Contact forces on a line: energy bounds for ABCD with masses 4 : 6 : 2 : 3

Particles on a continuous line, at zero total momentum, have H = Σpᵢ²/2mᵢ − Σgᵢⱼ δ(xᵢ − xⱼ), with ħ = 1, masses m_A = 4, m_B = 6, m_C = 2 and m_D = 3, and couplings g_AB = 3, g_AC = 4, g_AD = 1, g_BC = 4, g_BD = 4 and g_CD = 3. Bound the bottom E of the spectrum of ABCD, and test its stability.

Bounds given as decimals are rounded outwards (lower ones down, upper ones up), and decimal values of ε down. Percentages come from the printed numbers.

Pairs. If the kinetic energy is shared out as Σaᵢⱼpᵢⱼ², with pᵢⱼ conjugate to xᵢ − xⱼ, each attractive pair contributes at least −g²/4a. With μ the reduced mass, the naive a = 1/(6μ) drops the pairs' overall motion, and Hall and Post's a = (mᵢ + mⱼ)/(2μΣm) does not. Their optimized version also mixes spectators' momenta into each pᵢⱼ (particles are numbered alphabetically). Percentages are gaps to the best upper bound, relative to its size.
The attractive pairs AB, AC, AD, BC, BD and CD get a = (5/72, 1/8, 7/72, 1/9, 1/12, 5/36) and E ≥ −162/5 − 32 − 18/7 − 36 − 48 − 81/5 = −5851/35 (94%), or a = (5/36, 3/20, 49/360, 8/45, 3/20, 5/36) and E ≥ −81/5 − 80/3 − 90/49 − 45/2 − 80/3 − 81/5 ≥ −110.08 (28%). With p₁₂ = (p₁ − p₂)/2 − (1/10)p₃ − (1/5)p₄, p₁₃ = (p₁ − p₃)/2 + (1/14)p₂ + (3/70)p₄, p₁₄ = (p₁ − p₄)/2 + (1/37)p₂ + (5/74)p₃, p₂₃ = (p₂ − p₃)/2 + (1/6)p₁ + (13/60)p₄, p₂₄ = (p₂ − p₄)/2 + (2/9)p₁ + (5/27)p₃ and p₃₄ = (p₃ − p₄)/2 + (1/40)p₁ − (3/80)p₂, the shares can be a = (0.12531, 0.20192, 0.051456, 0.18271, 0.17462, 0.16350), rounded down, and E ≥ −101.19 (17%).

Orderings. Cut space into the orderings of the particles, and split each contact's g into shares y and y′ for the two orderings that meet there. In one ordering, give the particles numbers u that step up by y from left to right. Completing the squares |∂ᵢΨ + 2mᵢuᵢΨ|², with Σmu shifted to 0, absorbs those shares and leaves the energy ε = −2[Σmu² − (Σmu)²/Σm], so E ≥ min ε. One choice is y = g/2. Another is Barta's, 2mᵢuᵢ = −∂ᵢ ln ψ for ψ = exp(−Σκᵢⱼ|xᵢ − xⱼ|) with κ = μg, and then ε is ψ's local energy. Mirror images are counted together.
Here κ = 36/5 (AB), 16/3 (AC), 12/7 (AD), 6 (BC), 8 (BD) and 18/5 (CD).
ordering | ε for y = g/2 | 2mu from ψ | its ε
ABCD | −1468/15 | −1496/105, −34/5, 116/15, 466/35 | −73.73
ABDC | −1267/15 | −1496/105, −34/5, 214/35, 224/15 | −91.21
ACBD | −2128/15 | −1496/105, −64/15, 26/5, 466/35 | −61.73
ACDB | −455/3 | −1496/105, −64/15, −94/35, 106/5 | −68.59
ADBC | −354/5 | −1496/105, −346/35, 46/5, 224/15 | −1567/15
ADCB | −1402/15 | −1496/105, −346/35, 44/15, 106/5 | −1219/15
BACD | −1687/15 | −106/5, 16/105, 116/15, 466/35 | −1721/21
BADC | −643/15 | −106/5, 16/105, 214/35, 224/15 | −99.44
BCAD | −1738/15 | −106/5, −44/15, 1136/105, 466/35 | −83.79
BDAC | −215/3 | −106/5, 94/35, 376/105, 224/15 | −96.01
CABD | −1267/15 | −224/15, −376/105, 26/5, 466/35 | −89.16
CBAD | −742/15 | −224/15, −46/5, 1136/105, 466/35 | −106.99
Halving is limited by ACDB, where u = (0, 2, 7/2, 11/2) and E ≥ −2[905/4 − (95/2)²/15] = −455/3 (76%). Barta's choice is limited by CBAD, and gives E ≥ −106.99 (24%).

Best shares. Maximizing min ε, with y + y′ ≥ g at each contact, is a convex problem, whose solution is rounded here. The last column compares its multipliers with the orderings' probabilities in the best one-term trial state, each rounded so that they add up to 1.
ordering | y | ε | probability
ABCD | 1.42, 2.355, 0.74 | −86.58 | 0.091 / 0.099
ABDC | 1.268, 1.749, 2.26 | −86.56 | 0.100 / 0.099
ACBD | 1.156, 1.645, 1.954 | −86.57 | 0.093 / 0.104
ACDB | 1.095, 0.948, 2.046 | −86.57 | 0.062 / 0.070
ADBC | 0.179, 2.251, 2.555 | −86.54 | 0.094 / 0.087
ADCB | 0.243, 2.052, 1.445 | −86.54 | 0.055 / 0.058
BACD | 1.58, 2.075, 0.511 | −86.52 | 0.069 / 0.071
BADC | 1.732, 0.896, 2.489 | −86.54 | 0.073 / 0.071
BCAD | 1.343, 1.925, 0.757 | −86.57 | 0.063 / 0.062
BDAC | 2.158, 0.104, 2.905 | −86.53 | 0.078 / 0.074
CABD | 2.844, 1.11, 1.842 | −86.55 | 0.118 / 0.112
CBAD | 2.657, 1.89, 0.821 | −86.55 | 0.104 / 0.093
So E ≥ −86.58, and with six decimals in y, E ≥ −86.55 (0.39%, 0.1 s).

Upper bounds. The state exp(−Σ c × gap between neighbours) is continuous if each rate c depends only on the two groups that the gap separates, and an ordering then has weight Π1/c, as does its mirror image.
Barta's ψ has c = 1496/105 (A|BCD), 106/5 (B|ACD), 224/15 (C|ABD), 466/35 (D|ABC), 442/21 (AB|CD), 648/35 (AC|BD) and 362/15 (AD|BC), and the weighted mean of its unrounded ε gives E ≤ −85.56. Rates (15, 21, 14, 14, 21, 20, 24) give −85.93, and a sum of six such terms gives −86.21 (3.6 s).

Result. The same method bounds the fragments, whose energies are the break-up thresholds. For the whole cluster, −86.55 ≤ E ≤ −86.21. The thresholds obey E(ABC) ≥ −45.21, E(BCD) ≥ −43.26, E(ABD) ≥ −32.32 and E(BD) + E(AC) ≥ −26.67, and the rest are no lower than the last, so ABCD is stable by at least 41.